Is (π⁺, π⁺, μ⁻) bound?

With rounded mass ratios and Coulomb forces alone, (π⁺, π⁺, μ⁻) has masses 4/3, 4/3 and 1 and charges 1, 1 and −1. In the 3D continuum (ħ = 1),
H = 3p₁²/8 + 3p₂²/8 + p₃²/2 + 1/r₁₂ − 1/r₁₃ − 1/r₂₃.
E is the bottom of the spectrum at zero total momentum, with no exchange symmetry imposed.

Final and intermediate bounds are rounded outwards (lower ones down, upper ones up), with their coefficients rounded in the safe direction and the limit on ε down. Percentages come from the printed numbers.

1. The threshold. The atom 13 has reduced mass 4/7 and energy −2/7, so binding means E < −2/7 ≈ −0.28571.

2. One exponential. Any state's mean energy bounds E from above. Put r₁₂ = x + y, r₁₃ = x + z, r₂₃ = y + z, with volume r₁₂r₁₃r₂₃ dx dy dz. For the weight exp(−αx − βy − γz), let Π = αβγ. In units of 1/Π³, the overlap (the integral of 1) is 2(α + β + γ)(αβ + αγ + βγ) − 4Π, and the integral of 1/r₁₂ is 2α²β² + (α + β + γ)Π. By parts, ψ = e^(−F) has ⟨p²⟩ = ⟨∇²F⟩/2. Between two exponentials with exponents a, b and a′, b′ at a particle, its p² gives (a + b)(a′ + b′) − (ab′ + a′b)(1 − cos θ), with θ the angle there, and the integral of 1 − cos θ₁ is 4α²(β + γ). Take ψ = exp(−r₁₃/2 − 13r₂₃/2).
ψ² has (α, β, γ) = (1, 13, 14), Π = 182 and overlap 2·28·209 − 4·182 = 10976. 1/r₁₂ gives 2·13² + 5096 = 5434, 1/r₁₃ gives 2·14² + 5096 = 5488 and 1/r₂₃ gives 2·182² + 5096 = 71344.
Then p₁² gives (1/2)·5488 = 2744, p₂² gives (13/2)·71344 = 463736 and p₃² gives (1/2)·5488 + (13/2)·71344 = 466480. The kinetic energy is (3/8)·2744 + (3/8)·463736 + (1/2)·466480 = 408170 and the net attraction is −5434 + 5488 + 71344 = 71398.
Multiplying the exponents by λ gives ⟨H⟩ ≤ 37.1875λ² − 6.50491λ. At λ ≈ 0.08746, E ≤ −6.50491²/(4·37.1875) ≤ −0.28446. That is 0.44% above −2/7.

3. Two exponentials. Take ψ = φ + χ, with φ = exp(−4r₁₃ − r₂₃) and χ = exp(−r₁₃ − 4r₂₃).
φ² has (α, β, γ) = (8, 2, 10), Π = 160 and overlap 2·20·116 − 4·160 = 4000. 1/r₁₂ gives 2·16² + 3200 = 3712, 1/r₁₃ gives 2·80² + 3200 = 16000 and 1/r₂₃ gives 2·20² + 3200 = 4000.
Then p₁² gives 4·16000 = 64000, p₂² gives 4000 and p₃² gives 4·16000 + 4000 = 68000. The kinetic energy is (3/8)·64000 + (3/8)·4000 + (1/2)·68000 = 59500 and the net attraction is −3712 + 16000 + 4000 = 16288.
φχ has (α, β, γ) = (5, 5, 10), Π = 250 and overlap 2·20·125 − 4·250 = 4000. 1/r₁₂ gives 2·25² + 5000 = 6250, 1/r₁₃ gives 2·50² + 5000 = 10000 and 1/r₂₃ gives 2·50² + 5000 = 10000. The three 1 − cos θ give 1500, 1500 and 4000.
Then p₁² gives 4·4000 = 16000, p₂² gives 4·4000 = 16000 and p₃² gives 25·4000 − 17·4000 = 32000. The kinetic energy is (3/8)·16000 + (3/8)·16000 + (1/2)·32000 = 28000 and the net attraction is −6250 + 10000 + 10000 = 13750.
χ² mirrors φ², so φχ counts with the relative weight (16/25)³ = 0.262144. The sums are about 5048.58 for the norm, 66840.0 for the kinetic energy and 19892.5 for the attraction.
Multiplying the exponents by λ gives ⟨H⟩ ≤ 13.2394λ² − 3.94021λ. At λ ≈ 0.1488, E ≤ −3.94021²/(4·13.2394) ≤ −0.29316.

Result: E ≤ −0.29316. The system is bound by at least 0.29316 − 2/7 ≥ 0.00744, or about 2.6% of the atom's binding energy, which step 2's state missed. A large basis gives −0.30035 (uncertified), so the proof finds about 51% of the binding.
Step 3's state has ⟨1/r₁₂⟩ ≤ 0.158, ⟨1/r₁₃⟩ ≈ 0.372 and ⟨1/r₂₃⟩ ≈ 0.372. So it stays below −2/7 while the coefficient of 1/r₁₂ is under 1 + 0.00744/0.158 ≥ 1.047. Its symmetry also makes ⟨H⟩ the same for the inverse masses 3/4 ± ε, whose threshold is −(1/2)/(7/4 − ε). Since 7/4 − (1/2)/0.29316 > 0.044, those bind for all ε ≤ 0.044.